Pairing of 30 active protons in the orbits above ²⁰⁸Pb: quasi-spin bounds

Above a frozen core, the model keeps five levels (h9/2, f7/2, i13/2, f5/2, p3/2) at ε = 0, 0.9, 1.6, 2.8, 3.1 MeV, with room for Ω = 5, 4, 7, 3, 2 time-reversed pairs. All 30 protons are paired (seniority 0). With p_j pairs in level j, and S₊ = Σ S_j₊ creating a pair in any state,
H = 1.8 p₂ + 3.2 p₃ + 5.6 p₄ + 6.2 p₅ − G S₊S₋, G = 0.25 MeV.
Bound the lowest energy E in this sector.

Bounds are rounded outwards (lower ones down, upper ones up), and the terms that go into them to the safe side. Gaps come from the printed numbers, unless stated otherwise.

The levels are quasi-spins 5/2, 2, 7/2, 3/2, 1, with S_j₊S_j₋ = p_j(Ω_j − p_j + 1). The Fermi sea p = (5, 4, 6, 0, 0) gives E ≤ 26.4 − 0.25·(5·1 + 4·1 + 6·2) = 21.15. The total quasi-spin is ≤ 21/2, so its Casimir gives S₊S₋ ≤ 15·7 = 105 and E ≥ 26.4 − 0.25·105 = 0.15. The state φ that attains 105 fills each level to 5/7, and has energy (5/7)·58.8 − 26.25 ≤ 15.75.

Pair vibrations (RPA). Close the lowest three levels, with 16 pairs and energy 29.6. Let b = S_j₋/√Ω_j above and S_j₊/√Ω_j below. Then b†b is at most the number of excitations and [b, b†] ≤ 1, so Bogoliubov's sum of squares for true bosons, if stable, still bounds H from below. Give the bosons the coupling 0.083, and bound the other 0.167 of G by the Casimir. The modes solve
5/z + 4/(z − 1.8) + 7/(z − 3.2) + 3/(5.6 − z) + 2/(6.2 − z) = 1/0.083.
At z = 4.425 the left side is at most 1.12995 + 1.52381 + 5.71429 + 2.55320 + 1.12677 < 1/0.083, so this chemical potential is stable, and the roots below that are ≤ 0.308, 2.076 and 4.425. Their shifts from the closed levels give the zero-point energy, and the missing pair counts at the chemical potential, so E ≥ 29.6 − 4.425 − (0.308 − 0) − (2.076 − 1.8) − (4.425 − 3.2) − 0.167·105 ≥ 5.83.

Cauchy–Schwarz. Here the hole ordering S₊S₋ = S₋S₊ + 9 does better. With weights w = 0.18, 0.19, 0.33, 0.17, 0.13 of sum 1, S₋S₊ ≤ Σ S_j₋S_j₊/w_j, so H ≥ Σ f_j(p_j) − 2.25 with convex f_j:
f₁ = −(0.25/0.18)(p + 1)(5 − p), increments −4.17, −1.39, 1.39, 4.17, 6.94
f₂ = 1.8 p − (0.25/0.19)(p + 1)(4 − p), increments −0.83, 1.80, 4.43, 7.06
f₃ = 3.2 p − (0.25/0.33)(p + 1)(7 − p), increments −0.59, 0.93, 2.44, 3.96, 5.47, 6.99, 8.50
f₄ = 5.6 p − (0.25/0.17)(p + 1)(3 − p), increments 4.13, 7.07, 10.01
f₅ = 6.2 p − (0.25/0.13)(p + 1)(2 − p), increments 6.20, 10.05
The 15 smallest increments end at 6.94 (next: 6.99) and give p = (5, 3, 5, 1, 1), so E ≥ 0 + 0.136 + 6.909 − 0.283 + 2.353 − 2.25 ≥ 6.86.

Two-level pieces. Write H as a sum of four pieces, each with one step of the spectrum and a share of G, so that E is at least the sum of their minima. With q pairs above level k, a piece is tridiagonal in q, for two quasi-spins that Perron–Frobenius makes maximal.
k | piece | quasi-spins | q | lowest ≥
1 | 1.8 q − 0.0375 S₊S₋ | 5/2, 8 | 10 to 15 | 14.944
2 | 1.4 q − 0.0625 S₊S₋ | 9/2, 6 | 6 to 12 | 4.015
3 | 2.4 q − 0.1325 S₊S₋ | 8, 5/2 | 0 to 5 | −7.330
4 | 0.6 q − 0.0175 S₊S₋ | 19/2, 1 | 0 to 2 | −1.414
Piece 1 has diagonal (15.1875, 17.025, 19.0125, 21.15, 23.4375, 25.875) and off-diagonal −0.0375·(√330, √480, √468, √336, √150). Shifted by −14.944, its pivots are 0.244, 0.175, 0.216, 3.16, 8.34, 11 > 0.
Piece 3 has diagonal (−3.975, −3.8275, −3.15, −1.9425, −0.205, 2.0625) and off-diagonal −0.1325·(√150, √336, √468, √480, √330). Shifted by 7.330, its pivots are 3.36, 2.72, 2.01, 1.30, 0.635, 0.27 > 0.
Piece 4 has diagonal (−1.3125, −0.905, −0.4275) and off-diagonal −0.0175·(√150, √168). Shifted by 1.414, its pivots are 0.102, 0.0564, 0.074 > 0.
Summing all four, E ≥ 10.21.

Barta. No off-diagonal element of H is positive, so E is at least the least local energy Hψ/ψ of any ψ > 0. With the amplitude Π x_j^p_j on each placement of the 15 pairs, Hψ/ψ = Σ 2ε_j p_j − G[15 + (Σ p_j/x_j)(Σ (Ω_j − p_j) x_j)]. For x = 1, 0.798, 0.637, 0.353, 0.342, the five lowest of the 154 fillings p and the highest are
(3, 0, 7, 3, 2): 51.6 − 0.25·(15 + 28.3356·5.192) ≥ 11.07
(5, 4, 1, 3, 2): 39.6 − 0.25·(15 + 25.929·3.822) ≥ 11.07
(0, 3, 7, 3, 2): 57 − 0.25·(15 + 29.095·5.798) ≥ 11.07
(5, 0, 5, 3, 2): 45.2 − 0.25·(15 + 27.196·4.466) ≥ 11.08
(5, 4, 3, 3, 0): 33.6 − 0.25·(15 + 23.221·3.232) ≥ 11.08
(2, 4, 7, 0, 2): 42 − 0.25·(15 + 23.85·4.059) ≥ 14.04
So E ≥ 11.07.

The projected BCS state (S₁₊ + 0.76 S₂₊ + 0.58 S₃₊ + 0.34 S₄₊ + 0.3 S₅₊)¹⁵|0⟩/15! has a squared norm of about 0.0672, the t¹⁵ coefficient of (1 + t)⁵ (1 + 0.5776 t)⁴ (1 + 0.3364 t)⁷ (1 + 0.1156 t)³ (1 + 0.09 t)². It has ⟨p⟩ ≈ 4.46, 3.30, 5.08, 1.38, 0.787 and, from unrounded values, Σ 2ε_j⟨p_j⟩ ≤ 34.78007 and ⟨S₊S₋⟩ ≥ 90.88145, so E ≤ 34.78007 − 0.25·90.88145 ≤ 12.0598. Barta's least and greatest local energies Hψ/ψ for a converged ψ > 0 (154 components, 20 ms) give 12.0538 ≤ E ≤ 12.0539, with ⟨p⟩ ≈ 4.46, 3.29, 5.09, 1.38, 0.777. That upper bound is a gain of 9.0961 MeV on the sea, of which this projected state misses 0.065%.

The column G = 0.25 gives the gap from each lower bound above to 12.0539, as a share of that gain. The other two use their own gains, and retuned, unrounded bounds.
method | G = 0.0625 | G = 0.25 | G = 1 | time
Casimir | 1501% | 131% | 21% | <1 ms
bosons | 62% | 68% | 13% | 90 ms
Cauchy–Schwarz | 440% | 57% | 34% | 40 ms
two-level pieces | 205% | 20% | 0.85% | 40 ms
Barta | 156% | 11% | 0.39% | 50 ms